Counting the levels of a power plus a logarithm

In the continuum in three dimensions, H = −∇² + V(r) (ħ = 1, mass ½), with V(r) = r² + 0.2 ln r. For E = 16, 12 and 8, limit the number N(ℓ) of levels below E with angular momentum ℓ, and the total Σ(2ℓ + 1)N(ℓ).

Limits and their constants are rounded outwards to the digits shown (lower ones down, upper ones up), before being turned into whole counts. The tables' limits and the percentages come from the printed numbers.

In t = ln r, N(ℓ) counts the levels of −d²/dt² − q below −λ², where λ = ℓ + ½ and q = r²(E − V). At E = 16, q = 16r² − r⁴ − 0.2r² ln r, which peaks at r ≈ 2.8 and vanishes at 3.97. As q ≤ 62.37 ≤ 8.5², only ℓ ≤ 7 can count (Hardy). Each nodal interval needs its own share of ∫q₊^p dt, where q₊ = max(q, 0) (Bargmann for p = 1, otherwise Glaser–Martin–Grosse–Thirring):
∫q₊ dt ≈ 62.601, times 1/2, gives N ≤ 31.31/λ
∫q₊² dt ≈ 2601.7, times 3/16, gives N ≤ 487.9/λ³
∫q₊⁴ dt ≈ 6936300, times 945/8192, gives N ≤ 800200/λ⁷
∫√q₊ dt ≈ 12.458, times 2/π, gives N ≤ 7.94, as V is monotonic (Calogero–Cohn)
Solvable wells in t, with y ∝ r^b, give both limits. Morse's c + A(2y − y²) has ⌈(√A − √(λ² − c))/|b| − ½⌉ levels. A negative count means none. Interval arithmetic proves:
(a) Aimed at ℓ = 0, y = (r/2.8)² allows q ≥ 62(2y − y²), so N ≥ ⌈3.437 − λ/2⌉.
(b) Aimed at ℓ = 5, y = (r/2.8)² allows q ≤ 2.37 + 60(2y − y²), so N ≤ ⌈3.373 − √(λ² − 2.37)/2⌉ for λ² > 2.37.
(c) Aimed at ℓ = 0, y = (r/2.9)² allows q ≤ 0.06 + 67(2y − y²), so N ≤ ⌈3.593 − √(λ² − 0.06)/2⌉.
The table has the three integral limits that depend on λ, which are to be rounded down, and the lettered ones, which are to be rounded up. Then come the range that all the limits prove, Calogero and Cohn's included, and the true N from a validated node count.
ℓ | p=1 | p=2 | p=4 | (a) | (b) | (c) | proved | N
0 | 62.7 | 3910 | 103000000 | 3.18 | none | 3.38 | 4 | 4
1 | 20.9 | 145 | 46900 | 2.68 | none | 2.86 | 3 | 3
2 | 12.6 | 31.3 | 1320 | 2.18 | 2.39 | 2.35 | 3 | 3
3 | 8.95 | 11.4 | 125 | 1.68 | 1.81 | 1.85 | 2 | 2
4 | 6.96 | 5.36 | 21.5 | 1.18 | 1.26 | 1.35 | 2 | 2
5 | 5.70 | 2.94 | 5.26 | 0.68 | 0.74 | 0.85 | 1 | 1
6 | 4.82 | 1.78 | 1.64 | 0.18 | 0.22 | 0.35 | 1 | 1
7 | 4.18 | 1.16 | 0.60 | −0.32 | −0.29 | −0.15 | 0 | 0
The total is exactly 4 + 9 + 15 + 14 + 18 + 11 + 13 = 84. For ℓ ≤ 7, Bargmann alone allows 459, and all the integrals 192. Numerically, as λ rises from ½, N drops at λ ≈ 0.93, 2.92, 4.91 and 6.90. These have Σλ ≈ 15.66 and Σλ³ ≈ 472.6, which are 50% and 97% of their Lieb–Thirring limits, 31.31 and 487.9.

At E = 12, q = 12r² − r⁴ − 0.2r² ln r, which peaks at r ≈ 2.4 and vanishes at 3.43. As q ≤ 34.95 ≤ 6.5², only ℓ ≤ 5 can count. The integrals are about 35.124, 817.91, 684690 and 9.3392, so N ≤ 17.57/λ, 153.4/λ³, 78990/λ⁷ and 5.95.
(a) Aimed at ℓ = 0, y = (r/2.4)² allows q ≥ 34(2y − y²), so N ≥ ⌈2.415 − λ/2⌉.
(b) Aimed at ℓ = 4, y = (r/2.4)² allows q ≤ 3.18 + 32(2y − y²), so N ≤ ⌈2.329 − √(λ² − 3.18)/2⌉ for λ² > 3.18.
(c) Aimed at ℓ = 0, y = (r/2.5)² allows q ≤ 0.01 + 38(2y − y²), so N ≤ ⌈2.583 − √(λ² − 0.01)/2⌉.
ℓ | p=1 | p=2 | p=4 | (a) | (b) | (c) | proved | N
0 | 35.2 | 1230 | 10200000 | 2.16 | none | 2.34 | 3 | 3
1 | 11.8 | 45.5 | 4630 | 1.66 | none | 1.84 | 2 | 2
2 | 7.03 | 9.82 | 130 | 1.16 | 1.46 | 1.34 | 2 | 2
3 | 5.02 | 3.58 | 12.3 | 0.66 | 0.83 | 0.84 | 1 | 1
4 | 3.91 | 1.69 | 2.12 | 0.16 | 0.27 | 0.34 | 1 | 1
5 | 3.20 | 0.93 | 0.52 | −0.34 | −0.27 | −0.16 | 0 | 0
The total is exactly 3 + 6 + 10 + 7 + 9 = 35.

At E = 8, q = 8r² − r⁴ − 0.2r² ln r, which peaks at r ≈ 2.0 and vanishes at 2.79. As q ≤ 15.46 ≤ 4.5², only ℓ ≤ 3 can count. The integrals are about 15.579, 160.46, 26287 and 6.2294, so N ≤ 7.790/λ, 30.09/λ³, 3033/λ⁷ and 3.97.
(a) Aimed at ℓ = 0, y = (r/1.9)² allows q ≥ 14(2y − y²), so N ≥ ⌈1.370 − λ/2⌉.
(b) Aimed at ℓ = 0, y = (r/2)² allows q ≤ 0.04 + 16(2y − y²), so N ≤ ⌈1.500 − √(λ² − 0.04)/2⌉.
ℓ | p=1 | p=2 | p=4 | (a) | (b) | proved | N
0 | 15.6 | 241 | 389000 | 1.12 | 1.28 | 2 | 2
1 | 5.20 | 8.92 | 178 | 0.62 | 0.76 | 1 | 1
2 | 3.12 | 1.93 | 4.97 | 0.12 | 0.26 | 1 | 1
3 | 2.23 | 0.71 | 0.48 | −0.38 | −0.24 | 0 | 0
The total is exactly 2 + 3 + 5 = 10.